The saturation field of the Hubbard model on the star lattice

Spin-½ electrons move on an infinite two-dimensional lattice with sites A, B, C, D, E and F in each cell. Each cell's bonds, with the far end's cell offset in brackets, are of two types:
  α (in triangles): A–B, A–C, B–C, D–E, D–F, E–F
  β (between triangles): A–D, E–B(1,0), F–C(0,1)
Each site has three bonds.

  H = −Σ_bonds t T_ij + Σ_sites U d_i,

with T_ij = Σ_σ (c†_iσ c_jσ + h.c.), n_i = n_i↑ + n_i↓ and d_i = n_i↑ n_i↓. Here t = 1 and U = 10. There is n = 1 electron per site. A field adds −ω times the total Sᶻ. What is the least ω = ω_c at which the state with all spins up is a ground state?

Bounds are rounded outwards (lower ones down, upper ones up), and Lanczos's values of Δ up. Percentages come from the printed bounds.

A lower bound on ω_c. The polarized state cannot hop, and is an eigenstate of H with energy 0 per site. If one flipped spin changes H by Δ, a dilute gas of them wins for ω < −Δ. Apply −S⁻_A + 3 S⁻_B − 2 S⁻_C + S⁻_D − 3 S⁻_E + 2 S⁻_F, summed over the cells R with phase exp(ik·R) at k = (0, 0). Lanczos's recursion from this state has the diagonal elements 0, 10, 10, 10, 10 and squared couplings 10, 7, 223/35, 37911/7805. Two vectors give Δ = 5 − √(25 + 10) ≤ −0.9160, and further ones −0.9680, −0.9711 and −0.9712.
A larger basis has every configuration, up to translation, that H reaches in a few steps from a flip within one site. At k = (0, 0) the proved bounds are:
steps | configurations | ω_c is at least
1 | 24 | 0.9291
2 | 48 | 0.9690
3 | 84 | 0.9711
4 | 132 | 0.9712
Going on to 888 configurations adds nothing at this precision.
The flip can also fall apart. A hole at k = (0, 0) changes H by at most −2.0000, and a distant down electron at k = (0, 0) by at most 7.0000, which together prove nothing.

An upper bound. Spread the terms of one cell of H − ωSᶻ − μ Σ n_i over equivalent places in a cluster operator h, or in several (I, II, …). The whole is then a positive sum of symmetric copies of these, so if all spins up is lowest in each, it is an exact ground state. The table has the least ω for which this was proved, with each type of term's total shared equally and with the shares optimized. In equal sharing, each of several clusters counts once for every symmetric copy that it has per cell. All sites are equivalent. Sites are named by position, so B10 is site B of cell (1,0).
row | sites | bonds | equal weights | optimized | excess over 0.9712 | seconds
(a) | A00 B00; A00 D00 | 1α; 1β | 2.811 | 2.811 | 189% | <0.1
(b) | A00 B00 D00 | 1α 1β | 3.064 | 2.023 | 108% | <0.1
(c) | A00 B00 C00 D00 | 3α 1β | 1.917 | 1.234 | 27% | 0.1
(d) | A00 D00 E00 F00 C01 | 3α 2β | 1.890 | 1.091 | 12% | 0.3
(e) | A00 B00 C00 D00 E00 F00 | 6α 1β | 3.214 | 1.120 | 15% | 0.8
(f) | A00 D00 E00 F00 C01 B10 | 3α 3β | 2.364 | 1.015 | 4.5% | 0.7
(g) | A00 B00 C00 D00 E00 F00 C01 | 6α 2β | 1.762 | 1.062 | 9.3% | 3

Row (a), with sites numbered from 1 as listed, has bonds α 12 in I and β 12 in II. At ω = 2.82 and μ = 1.609, take
  h on I = −6 T_12 + 40(d_1 + d_2)/2 − 6.436(n_1 + n_2)/2 − 11.28(Sᶻ_1 + Sᶻ_2)/2.
  h on II = −3 T_12 + 20(d_1 + d_2)/2 − 3.218(n_1 + n_2)/2 − 5.64(Sᶻ_1 + Sᶻ_2)/2.
All spins up has −12.076 and −6.038. With Sᶻ lower by ½, 1, 3/2, … the lowest levels exceed that by about 0.04, 0.02, 5.68, 11.28 on I; 0.02, 0.01, 2.84, 5.64 on II. So ω_c ≤ 2.82. The table's 2.811 has a separate certificate, not shown, with less rounded coefficients.

Row (b) has bonds α 12, β 13. At ω = 2.03 and μ = 5, take
  h = −6 T_12 − 3 T_13 + 46.638 d_1 + 14.298 d_2 − 0.936 d_3 − 23.319 n_1 − 7.149 n_2 + 0.468 n_3 − 6.082 Sᶻ_1 − 4.346 Sᶻ_2 − 1.752 Sᶻ_3.
All spins up has −36.09. The levels exceed that by about 0.008, 0.02, 0.79, 1.98, 10.30, 12.18. So ω_c ≤ 2.03. The table's 2.023 has a separate certificate.

Row (d) has bonds α 23 24 34, β 12 45. At ω = 1.1 and μ = 4.95, take
  h = −3.512(T_23 + T_34)/2 − 2.488 T_24 − 3(T_12 + T_45)/2 + 0.941(d_1 + d_5)/2 + 52.737(d_2 + d_4)/2 + 6.322 d_3 − 1.112(n_1 + n_5)/2 − 25.797(n_2 + n_4)/2 − 2.791 n_3 − 1.426(Sᶻ_1 + Sᶻ_5)/2 − 4.09(Sᶻ_2 + Sᶻ_4)/2 − 1.084 Sᶻ_3.
All spins up has −33. The levels exceed that by about 0.05, 0.01, 0.08, 0.17, 0.40, 0.74, 2.31, 2.90, 5.91, 6.60. So ω_c ≤ 1.1. The table's 1.091 has a separate certificate.

Row (f) has bonds α 23 24 34, β 12 36 45. At ω = 1.02 and μ = 4.807, take
  h = −6(T_23 + T_24 + T_34)/3 − 3(T_12 + T_36 + T_45)/3 + 1.061(d_1 + d_5 + d_6)/3 + 58.939(d_2 + d_3 + d_4)/3 − 0.707(n_1 + n_5 + n_6)/3 − 28.135(n_2 + n_3 + n_4)/3 − 1.252(Sᶻ_1 + Sᶻ_5 + Sᶻ_6)/3 − 4.868(Sᶻ_2 + Sᶻ_3 + Sᶻ_4)/3.
All spins up has −31.902. The levels exceed that by about 0.18, 0.006, 0.20, 0.12, 0.27, 0.30, 0.89, 1.22, 2.82, 3.10, 5.85, 6.12. So ω_c ≤ 1.02. The table's 1.015 has a separate certificate.

Row (f) is best, and equal weights reach only 1.762. Result: 0.9712 ≤ ω_c ≤ 1.015. So no larger complex can lie more than 0.0438 per flip below the best of the trial states. The upper bound comes from the separate certificate for row (f).